Ground-state conditions on ⟨YY⟩ for the spin-1/2 XYZ model in a field on the bilayer Lieb lattice, J = (1, 1, 1), η = 0.5, Δ = 0.2, h = 1

Spins 1/2 with Pauli matrices X, Y, Z sit on the infinite bilayer Lieb lattice. Its 2D cell has six sites (A1, A2, B1 to B4), and B1(0,1) is B1 shifted by (0,1) cells. Each cell's eleven bonds form three symmetry classes:
class 1, J₁ = 1: A1–B1, A1–B1(0,1), A1–B3, A1–B3(−1,0), A2–B2, A2–B2(0,1), A2–B4, A2–B4(−1,0) (in a layer, making separate nets)
class 2, J₂ = 1: A1–A2 (rungs, making dimers)
class 3, J₃ = 1: B1–B2, B3–B4 (rungs, making dimers)
H = Σ J (XᵢXⱼ + η YᵢYⱼ + Δ ZᵢZⱼ) − h Σ Zᵢ counts each bond once, with η = 0.5, Δ = 0.2 and h = 1. Bound y₃, the mean of ⟨YY⟩ over the class-3 bonds, from both sides, for every periodic state that has the least energy per site, e.

Bounds and ranges are rounded outwards (lower ends down, upper ends up). Widths and percentages come from the printed numbers.

Let x₁, x₂, x₃ be the means of ⟨XX⟩ over each class, y₁, y₂, y₃ those of ⟨YY⟩ over each class, z₁, z₂, z₃ those of ⟨ZZ⟩ over each class and m(A), m(B) those of ⟨Z⟩ over each letter's sites. Then e = (4/3)x₁ + (1/6)x₂ + (1/3)x₃ + (2/3)y₁ + (1/12)y₂ + (1/6)y₃ + (4/15)z₁ + (1/30)z₂ + (1/15)z₃ − (1/3)m(A) − (2/3)m(B). A ground state is stationary, ⟨[H, O]⟩ = 0 for any local O. It is also stable, ⟨P†[H, P]⟩ ≥ 0, as no local operator P can lower its energy (Bratteli–Kishimoto–Robinson). Both conditions are linear in the state, so they survive averaging over symmetries.

Call B1 site 0 and its neighbours A1, A1(0,−1), B2 sites 1 to 3. Then
  [H, X₀]/2i = −Y₀ + 0.2 Y₀Z₁ + 0.2 Y₀Z₂ + 0.2 Y₀Z₃ − 0.5 Z₀Y₁ − 0.5 Z₀Y₂ − 0.5 Z₀Y₃
  [H, Y₀]/2i = X₀ − 0.2 X₀Z₁ − 0.2 X₀Z₂ − 0.2 X₀Z₃ + Z₀X₁ + Z₀X₂ + Z₀X₃
For P = aX₀ + ibY₀, stability reads a²(m(B) − 0.4 z₁ − 0.2 z₃ − y₁ − 0.5 y₃) + 2ab(−1 + 0.4 m(A) + 0.2 m(B)) + b²(m(B) − 0.4 z₁ − 0.2 z₃ − 2x₁ − x₃) ≥ 0 for all real a and b. In particular a = ±b gives 2.4 m(B) − 0.8 z₁ − 0.4 z₃ − y₁ − 0.5 y₃ − 2x₁ − x₃ − 2 + 0.8 m(A) ≥ 0 and 1.6 m(B) − 0.8 z₁ − 0.4 z₃ − y₁ − 0.5 y₃ − 2x₁ − x₃ + 2 − 0.8 m(A) ≥ 0.

Any state bounds e from above. These repeat a unit along the given cell vectors, perhaps with commuting or disjoint gates on top, so that interval arithmetic can evaluate them on the infinite lattice.
optimized unit | repeated by | e ≤
six unentangled spins | (1,0) (0,1) | −1.9551
six spins with 11 commuting gates exp(−iθSᶻSᶻ), one a bond, in local axes | (1,0) (0,1) | −2.0193
one 12-site cluster | (1,1) (1,−1) | −2.0042
one 12-site cluster joined by three 4-site gates | (1,0) (0,2) | −2.0222

The matrix ⟨P†Q⟩ over any list of operators is positive semidefinite in every state. A ground state averaged over symmetries keeps its energy, so entries can be equated under translations and 16 point operations, and many vanish or coincide by spin symmetries and time reversal. Optimizing over the remaining entries, or moments, is a semidefinite program, whose dual certificate is verified in interval arithmetic. Lists are centred on A1 and B1, with 1 included, and reach is the sum of an operator's sites' distances from the centre, in bonds. This positivity uses X, Y, Z to reach 2 (42+36); H's own bond strings to reach 3 (51+39); other Pauli strings on bonds to reach 1 (30+18); products of spins two steps apart to reach 2 (162+99). Stability uses X, Y, Z to reach 1 (18+12); bond strings to reach 1 (45+27). The equations come from those short products O of two listed operators whose commutator needs no new moment. Each row minimizes and maximizes y₃, and also e where no trial energy is assumed.
row | constraints | moments | equations | y₃ | width, of the possible 2 | e | seconds for y₃
1 | positivity, and e at most the unentangled state's | 1160 | 0 | −0.508 to 0.185 | 35% | ≥ −2.0320 | 3
2 | positivity, and e at most the best trial state's | 1160 | 0 | −0.303 to −0.051 | 13% | ≥ −2.0320 | 3
3 | positivity and stationarity, with no trial state | 1160 | 30 | −1.000 to 1.000 | 100% | −2.0315 to 2.0190 | 2
4 | row 3, and stability for P on one site | 1160 | 30 | −0.995 to 0.717 | 86% | −2.0315 to −0.6344 | 3
5 | row 3, and stability for sums of one-site operators | 1160 | 30 | −0.991 to 0.636 | 81% | −2.0315 to −0.6446 | 3
6 | row 5, with bond strings in those sums | 1160 | 30 | −0.939 to 0.457 | 70% | −2.0315 to −0.8122 | 3
7 | row 6 without stationarity | 1160 | 0 | −0.973 to 0.545 | 76% | −2.0320 to −0.8003 | 3
8 | row 6, and e at most the best trial state's | 1160 | 30 | −0.252 to −0.095 | 7.9% | ≥ −2.0315 | 4
9 | row 8 with longer lists | 3253 | 183 | −0.182 to −0.128 | 2.7% | ≥ −2.0259 | 46

Row 9 takes X, Y, Z to reach 3 (90+72); other Pauli strings on bonds to reach 3 (102+78); three-spin products to reach 2 (270+81) for positivity and X, Y, Z to reach 2 (42+36) for stability. The trial energy alone (row 2) leaves a window of 0.252, stability and stationarity alone (row 6) leave 1.396, and together (row 8) they leave 0.157. With no wavefunction at all, the conditions prove e ≤ −0.8122, which is weaker than even the unentangled state.

The rows' certificates aren't printed. Row 9 gives the best lower bound on e, and a trial state the best upper one. So −2.0259 ≤ e ≤ −2.0222, which is 0.0671 to 0.0708 below the unentangled state's −1.9551. Diagonalizing 12 sites with periods (1,1) (1,−1) gives an uncertified −2.0240.
The result is −0.182 ≤ y₃ ≤ −0.128, from row 9. The unentangled state has 0.000, which is ruled out, and the best trial state has −0.146. Row 8 also bounds other symmetry-averaged means:
mean | proved range
x₁ | −0.920 to −0.874
x₂ | −0.943 to −0.876
x₃ | −0.910 to −0.850
XX on A1–B2 (2 steps apart) | 0.852 to 0.913
XX on A1–A1(1,0) (2 steps apart) | 0.867 to 0.940
XX on A1–B1(1,0) (3 steps apart) | −0.940 to −0.818

At other fields, row 6 needs no trial state to give:
h | y₃ | e | width of e's range, relative to its lower end
0.25 | −0.978 to 0.691 | −1.9318 to −0.5481 | 72%
0.5 | −0.973 to 0.625 | −1.9514 to −0.5853 | 70%
0.75 | −0.960 to 0.535 | −1.9845 to −0.6744 | 66%
1.25 | −0.913 to 0.391 | −2.0924 to −1.0097 | 52%
1.5 | −0.857 to 0.340 | −2.1672 to −1.2366 | 43%
2 | −0.465 to 0.238 | −2.3580 to −1.6906 | 28%